Effective mass along ∇x from the ground state's density, in a body-centred tetragonal lattice with space group I4̄2m

In the infinite continuum, H = −∇² + (∇²√ρ)/√ρ has ground state √ρ, where

ρ = 1 + 0.4 C₁ − 0.4 C₂
C₁ = cos x cos z + cos y cos z
C₂ = sin x sin y sin 2z

The coordinates are the phases of the reciprocal basis vectors, in which ∇² = ∂x² + ∂y² + 1.5∂z². For small k along ∇x the lowest band is φ|k|². Bound φ = m/m*, which is also a mean-field condensate's superfluid fraction at this density.

Bounds are rounded outwards (lower ones down, upper ones up). Percentages come from the printed numbers.

For periodic u, the state √ρ exp(iκ(x + u)) has energy κ²J, where J = ⟨ρ|∇(x + u)|²⟩ is a mean over the cell. The best u is exact to order κ², so φ = min J. Subdividing the cell proves 0.19 ≤ ρ ≤ 1.81, so φ ≥ 0.19. By Cauchy–Schwarz, any conserved current also gives a lower bound. A uniform one gives φ ≥ 1/⟨1/ρ⟩ ≥ 0.87, and straight streamlines (Leggett) the mean of each line's harmonic mean, φ ≥ 0.93. At fixed x, ρ averages to 1, so no u(x) improves on φ ≤ 1.

Any u has a residual r = ∇·ρ∇(x + u), and correcting it would lower J by exactly ⟨r (−∇·ρ∇)⁻¹ r⟩. Replacing ρ there by its extremes puts the minimum between J − R/0.19 and J − R/1.81, where R = ⟨r (−∇²)⁻¹ r⟩. These 15 waves are needed, with −∇²f = tf:

wave | t | mean square
f₁ = sin x cos z | 2.5 | 1/4
f₂ = cos x sin y sin 2z | 8 | 1/8
f₃ = sin x cos y | 2 | 1/4
f₄ = sin y sin z | 2.5 | 1/4
f₅ = sin 2x | 4 | 1/2
f₆ = cos 2x sin y sin z | 6.5 | 1/8
f₇ = cos x sin 2y sin z | 6.5 | 1/8
f₈ = sin 2x cos 2y | 8 | 1/4
f₉ = sin x cos y cos 2z | 8 | 1/8
f₁₀ = sin 2x cos 2z | 10 | 1/4
f₁₁ = sin y sin 3z | 14.5 | 1/4
f₁₂ = cos 2x sin y sin 3z | 18.5 | 1/8
f₁₃ = cos x sin 2y sin 3z | 18.5 | 1/8
f₁₄ = sin 2x cos 4z | 28 | 1/4
f₁₅ = sin 2x cos 2y cos 4z | 32 | 1/8

∇x·∇C₁ = −f₁ and ∇x·∇C₂ = f₂. So u = 0 has r = −0.4 f₁ − 0.4 f₂ and R = 0.4²×(1/4)/2.5 + 0.4²×(1/8)/8 ≈ 0.01850, giving 0.902 ≤ φ ≤ 0.990, which gains nothing from below. Next vary u in f₁ and f₂.

−∇·(C₁∇f₁) = (1/2) f₃ + (1/2) f₅ + 2 f₉ + (5/4) f₁₀
−∇·(C₂∇f₁) = −(3/8) f₄ − (1/8) f₆ + (9/8) f₁₁ − (13/8) f₁₂
−∇·(C₁∇f₂) = f₄ + (3/2) f₆ + (3/2) f₇ + (5/2) f₁₁ + 3 f₁₂ + 3 f₁₃
−∇·(C₂∇f₂) = (1/4) f₅ − (1/2) f₈ − (7/4) f₁₄ + 2 f₁₅

With coefficients c₁ and c₂, J = 1 + 0.2 c₁ + 0.1 c₂ + 0.625 c₁² + c₂². Near its minimum, u = −0.16 f₁ − 0.05 f₂ has J ≈ 0.98150 and
r = 0.032 f₃ + 0.044 f₄ + 0.027 f₅ + 0.038 f₆ + 0.03 f₇ + 0.01 f₈ + 0.128 f₉ + 0.08 f₁₀ − 0.022 f₁₁ + 0.164 f₁₂ + 0.06 f₁₃ + 0.035 f₁₄ − 0.04 f₁₅.
Then R ≈ 0.00111 (its largest parts being 23% from f₉, 17% from f₄ and 16% from f₁₂), so 0.9756 ≤ φ ≤ 0.9809. The best u has the symmetry of ∇x·∇ρ, and all such waves up to a cutoff give:

symmetrized waves in u | J ≤ | φ ≥ | φ ≤ | width/(1 − φ) | time
11 with t ≤ 8 | 0.9808 | 0.9782 | 0.9805 | 12% | 1 ms
25 with t ≤ 14.5 | 0.9805 | 0.9790 | 0.9804 | 7.1% | 1 ms
65 with t ≤ 26.5 | 0.98021 | 0.97994 | 0.98019 | 1.3% | 2 ms
148 with t ≤ 50 | 0.980153 | 0.980132 | 0.980151 | 0.096% | 2 ms
328 with t ≤ 82.5 | 0.9801479 | 0.9801463 | 0.9801477 | 0.0071% | 6 ms
428 with t ≤ 100 | 0.98014756 | 0.98014715 | 0.98014752 | 0.0019% | 11 ms

So 1.02025458 ≤ m*/m ≤ 1.02025497. Second order in ρ − 1 gives 1 − 0.01850, which is provably too high, by about 6.8% of 1 − φ. Along ∇z, φ lies in [0.9311, 0.9312], so that direction is heavier.

Changing the modulation gives:

ρ | second order | certified φ
1 + 0.2 C₁ − 0.2 C₂ | 0.9954 | [0.9953, 0.9954]
1 − 0.4 C₂ | 0.9975 | [0.9974, 0.9975]
1 + 0.4 C₁ | 0.9840 | [0.9831, 0.9832]